SU(2) electrons at fillings 1/5, 3/5 and 4/3 of the n = 2 Landau level, above a metal gate

Electrons with two degenerate flavours on the infinite plane are confined to the n = 2 Landau level, with ν particles per flux quantum. Lengths are in magnetic lengths ℓ, and energies in e²/ℓ. A metal plane at distance 1 gives each charge an opposite image. The pair potential is v(r) = 1/r − 1/√(r² + 4), with transform v̂(k) = 2π(1 − exp(−2k))/k. The level's form factor is F = 1 − x + (1/8)x², with x = k². We bound ε, the least interaction energy per particle less the uniform mean field, over all flavour states, in this projected model.

Bounds are rounded outwards: lower ones and their terms down, and upper ones (the trial states' energies) up. Gaps and percentages come from the printed numbers.

The guiding centres Rⱼ have a structure factor s = ⟨|Σⱼ exp(ik·Rⱼ)|²⟩/N ≥ 0, averaged over angles and without the mean density's peak. Write x = k² and [f] = ∫s f exp(−x/2) dx. A particle has on average aₘ = 2ν − 2(−1)ᵐ + [Lₘ] ≥ 0 partners of relative angular momentum m, with Laguerre's Lₘ(x). Swapping a pair's flavours gives −(−1)ᵐ, so the SU(2) generators' structure factor, also nonnegative, has moments [Lₘ]′ = 3 − (3/2)aₘ for even m and −3 + (1/2)aₘ for odd m. Pairs of holes can't be negative in number either, so aₘ ≥ 12 − 12/ν for odd m and 4 − 4/ν for even m. With U = (1 − x + (1/8)x²)² v̂/(4π), ε = ε₀ + [U]/2, where ε₀ = −½∫U exp(−x/2) dx = −0.24913, rounded down. Since s ≥ 0, any W ≤ U has [W] ≤ [U], and any Y ≥ 0 has [Y] ≥ 0. A certificate is a W whose moment the constraints bound from below. Interval arithmetic proves each inequality for all x > 0.

ν = 1/5.
W = 0.0836L₀ − 0.00005L₁ + 0.04525L₂ + 0.01885L₃ + 0.06545L₄ + 0.01265L₅ = 0.22575 − 0.47205x + 0.621x²/2 − 0.40715x³/6 + 0.1287x⁴/24 − 0.01265x⁵/120 ≤ U
Y = 0.0002L₀ − 0.0001L₁ + 0.0001L₂ − 0.0001L₃ + 0.0001L₄ − 0.0001L₅ = 0.0001 + 0.0003x − 0.0006x²/2 + 0.0007x³/6 − 0.0004x⁴/24 + 0.0001x⁵/120 ≥ 0

x | 0.5 | 1.2 | 2.5 | 5.3 | 7 | 9.5 | 13.4
U | 0.1510 | 0.0002 | 0.1564 | 0.1338 | 0.0029 | 1.252 | 13.77
W | 0.0592 | 8×10⁻⁶ | 0.1251 | 0.1337 | −0.0359 | 1.105 | 13.73
Y | 0.0002 | 0.0002 | 0.0002 | 0.0010 | 0.0015 | 0.0046 | 0.0536

So [W] − [Y]′ = 0.3236 − 0.4515ν + 0.0839a₀ + 0.0454a₂ + 0.0189a₃ + 0.0656a₄ + 0.0127a₅, and ε ≥ −0.24913 + 0.11665 = −0.13248.

ν = 3/5.
W = 0.0522L₀ + 0.03375L₂ + 0.0512L₄ + 0.0051L₅ = 0.14225 − 0.2978x + 0.39195x²/2 − 0.2558x³/6 + 0.0767x⁴/24 − 0.0051x⁵/120 ≤ U
Y = 0.0002L₀ + 0.0001L₂ = 0.0003 − 0.0002x + 0.0001x²/2 ≥ 0

x | 0.5 | 1.2 | 2.4 | 4 | 7.6 | 9.6 | 18.8
U | 0.1510 | 0.0002 | 0.1425 | 0.2454 | 0.0694 | 1.373 | 80.24
W | 0.0372 | −0.0001 | 0.0696 | 0.1327 | 0.0679 | 1.304 | 79.94
Y | 0.0002 | 0.0001 | 0.0001 | 0.0003 | 0.0017 | 0.0030 | 0.0142

So [W] − [Y]′ = 0.2632 − 0.2845ν + 0.0525a₀ + 0.0339a₂ + 0.0512a₄ + 0.0051a₅, and ε ≥ −0.24913 + 0.04625 = −0.20288.

ν = 4/3.
W = 0.0515L₀ + 0.03335L₂ + 0.0505L₄ + 0.0047L₅ = 0.14005 − 0.2922x + 0.38335x²/2 − 0.249x³/6 + 0.074x⁴/24 − 0.0047x⁵/120 ≤ U
Y = 0.0002L₀ + 0.0001L₂ = 0.0003 − 0.0002x + 0.0001x²/2 ≥ 0

x | 0.5 | 1.2 | 2.5 | 4 | 7.5 | 9.5 | 15 | 20.3
U | 0.1510 | 0.0002 | 0.1564 | 0.2454 | 0.0513 | 1.252 | 25.75 | 115
W | 0.0369 | 6×10⁻⁶ | 0.0757 | 0.1313 | 0.0489 | 1.165 | 25.17 | 115
Y | 0.0002 | 0.0001 | 0.0001 | 0.0003 | 0.0016 | 0.0029 | 0.0086 | 0.0168

So [W] − [Y]′ ≥ 0.03683 + 0.0518(a₀ − 1) + 0.0335(a₂ − 1) + 0.0505(a₄ − 1) + 0.0047(a₅ − 3), and ε ≥ −0.24913 + 0.01841 = −0.23072.

Upper bounds come from Hartree–Fock states with full flavours and one partly filled. Uniform occupation f of a flavour gives its particles fε₀.

State | ν = 1/5 | ν = 3/5 | ν = 4/3
uniform occupation | −0.0498 | −0.1494 | −0.2076
stripes | −0.0971 (period 6) | −0.1794 (period 6.1) | −0.2194 (period 6.1)
triangular Wigner crystal | −0.1053 | −0.1651 (of holes) | −0.2149
triangular crystal of 2-particle bubbles | −0.1004 | −0.1777 (of holes) | −0.2206
triangular crystal of 3-particle bubbles | −0.0685 | −0.1803 (of holes) | −0.2195
triangular crystal of 4-particle bubbles | – | −0.1744 (of holes) | −0.2152

Optimized lower bounds follow, first from the pair constraints up to a given m, and last with one group of them left out.

Constraints | ν = 1/5 | ν = 3/5 | ν = 4/3 | Time
s ≥ 0 alone | −0.2492 | −0.2492 | −0.2492 | –
m ≤ 1 | −0.2492 | −0.2492 | −0.2492 | 0.1 s
m ≤ 3 | −0.2492 | −0.2492 | −0.2492 | 0.1 s
m ≤ 5 | −0.1311 | −0.2022 | −0.2304 | 0.1 s
m ≤ 7 | −0.1236 | −0.2022 | −0.2304 | 0.2 s
m ≤ 11 | −0.1235 | −0.2020 | −0.2304 | 0.2 s
m ≤ 15 | −0.1234 | −0.2020 | −0.2303 | 0.4 s
m ≤ 19 | −0.1232 | −0.2020 | −0.2303 | 0.4 s
m ≤ 19 without aₘ ≥ 0 | −0.2492 | −0.2492 | −0.2303 | –
m ≤ 19 without the flavour channel | −0.1232 | −0.2020 | −0.2304 | –
m ≤ 19 without hole pairs | – | – | −0.2492 | –

With gaps relative to the best trial energy:
At ν = 1/5, −0.1232 ≤ ε ≤ −0.1053 (17%); at maximal polarization, the pair constraints of the one partly filled flavour give no better bound.
At ν = 3/5, −0.2020 ≤ ε ≤ −0.1803 (12%); at maximal polarization, the pair constraints of the one partly filled flavour give ε ≥ −0.1976.
At ν = 4/3, −0.2303 ≤ ε ≤ −0.2206 (4.4%); at maximal polarization, the pair constraints of the one partly filled flavour give ε ≥ −0.2260.

The first amplitudes at the relaxations' optima are uncertified, and 0 means under 0.0005.

m | 0 | 1 | 2 | 3 | 4 | 5 | 6 | 7
pseudopotential Vₘ | 0.217 | 0.0963 | 0.128 | 0.0861 | 0.123 | 0.0584 | 0.0375 | 0.0265
ν = 1/5: aₘ with pair constraints | 0 | 0.07 | 0 | 0 | 0 | 0 | 0 | 0
in the best trial state | 0 | 0.01 | 0 | 0.17 | 0 | 0.70 | 0 | 1.39
ν = 3/5: aₘ with pair constraints | 0 | 2.53 | 0 | 1.34 | 0 | 0 | 3.06 | 2.54
in the best trial state | 0 | 2.36 | 0 | 1.91 | 0 | 2.00 | 0 | 2.33
ν = 4/3: aₘ with pair constraints | 1.00 | 4.38 | 1.00 | 3.94 | 1.00 | 3.00 | 3.06 | 3.63